A sum of squares for two coupled anharmonic coordinates

(a) A particle in two dimensions has H = −∇² + V with V = 2x⁴ + x²y² − 2x²y + y²/2 (ħ²/2m = 1). E₀ is its lowest energy. Enclose E₀ between a sum of squares and a Gaussian.
(b) As in (a), with V = 2x⁴ + x²y² − 2x²y + 4y².

Bounds are rounded outwards (lower ones down, upper ones up). Gaps and percentages come from the rounded numbers as printed.

(a) For any real vector field W, H = ΣAᵢ†Aᵢ + U with Aᵢ = ∂ᵢ + Wᵢ and U = V + div W − |W|². So E₀ ≥ min U.

W = (2x/3, 2y/3) has div W = 4/3 and |W|² = 4x²/9 + 4y²/9, so
  U = 2x⁴ + x²y² − 2x²y − 4x²/9 + y²/18 + 4/3
    = 2(x² − 13/36)² + (xy − x)² + y²/18 + 695/648
and E₀ ≥ 695/648 > 1.07.

W = (x, 2y/3 − 1/6) has div W = 5/3 and |W|² = x² + 4y²/9 − 2y/9 + 1/36, so
  U = 2x⁴ + x²y² − 2x²y − x² + y²/18 + 2y/9 + 59/36
    = 2(x² − 3y/20 − 2/5)² + (xy − 7x/10)² + 11x²/100 + (19/1800)(y − 16/19)² + 299/228
and E₀ ≥ 299/228 > 1.31.

W = (x, 2y/3 − 2x²/3) has div W = 5/3 and |W|² = 4x⁴/9 − 8x²y/9 + x² + 4y²/9, so
  U = 14x⁴/9 + x²y² − 10x²y/9 − x² + y²/18 + 5/3
    = (14/9)(x² − y/28 − 45/112)² + (xy − x/2)² + (3/56)(y − 5/12)² + 45/32
and E₀ ≥ 45/32 > 1.40.

Upper bound. Let ψ² be Gaussian with variances (α, β) and mean (0, y₀), so that its kinetic energy is 1/(4α) + 1/(4β). Here ⟨V⟩ = 6α² + y₀²α + αβ − 2y₀α + y₀²/2 + β/2. With α = 1/4, β = 1/2 and y₀ = 1/2, E₀ ≤ (1 + 1/2) + (3/8 + 3/16 − 1/4 + 3/8) = 35/16 < 2.19.

So 1.40 ≤ E₀ ≤ 2.19, a gap of 38% of the zero-point energy. Numerically (uncertified) E₀ ≈ 2.100. On the same scale the lower bounds 1.07, 1.31 and 1.40 miss it by 49%, 38% and 33%, and the upper by 4.3%.

(b) W = (3x/2, 3y/2) has div W = 3 and |W|² = 9x²/4 + 9y²/4, so
  U = 2x⁴ + x²y² − 2x²y − 9x²/4 + 7y²/4 + 3
    = 2(x² − y/2 − 9/16)² + x²y² + (5/4)(y − 9/20)² + 1353/640
and E₀ ≥ 1353/640 > 2.11.

W = (x, 7y/4) has div W = 11/4 and |W|² = x² + 49y²/16, so
  U = 2x⁴ + x²y² − 2x²y − x² + 15y²/16 + 11/4
    = 2(x² − y/2 − 1/4)² + x²y² + (7/16)(y − 4/7)² + 139/56
and E₀ ≥ 139/56 > 2.48.

W = (5x/4, 15y/8 − 5/32) has div W = 25/8 and |W|² = 25x²/16 + 225y²/64 − 75y/128 + 25/1024, so
  U = 2x⁴ + x²y² − 2x²y − 25x²/16 + 31y²/64 + 75y/128 + 3175/1024
    = 2(x² − 7y/16 − 127/320)² + (xy − x/8)² + 3x²/320 + (13/128)(y − 139/260)² + 7167/2600
and E₀ ≥ 7167/2600 > 2.75.

W = (5x/4, 2y − x²/2) has div W = 13/4 and |W|² = x⁴/4 − 2x²y + 25x²/16 + 4y², so
  U = 7x⁴/4 + x²y² − 25x²/16 + 13/4
    = (7/4)(x² − 25/56)² + x²y² + 5199/1792
and E₀ ≥ 5199/1792 > 2.90.

Upper bound. Here ⟨V⟩ = 6α² + y₀²α + αβ − 2y₀α + 4y₀² + 4β. With α = 1/4, β = 1/4 and y₀ = 0, E₀ ≤ (1 + 1) + (3/8 + 1/16 + 1) = 55/16 < 3.44.

So 2.90 ≤ E₀ ≤ 3.44, a gap of 16% of the zero-point energy. Numerically (uncertified) E₀ ≈ 3.377. On the same scale the lower bounds 2.11, 2.48, 2.75 and 2.90 miss it by 38%, 27%, 19% and 14%, and the upper by 1.9%.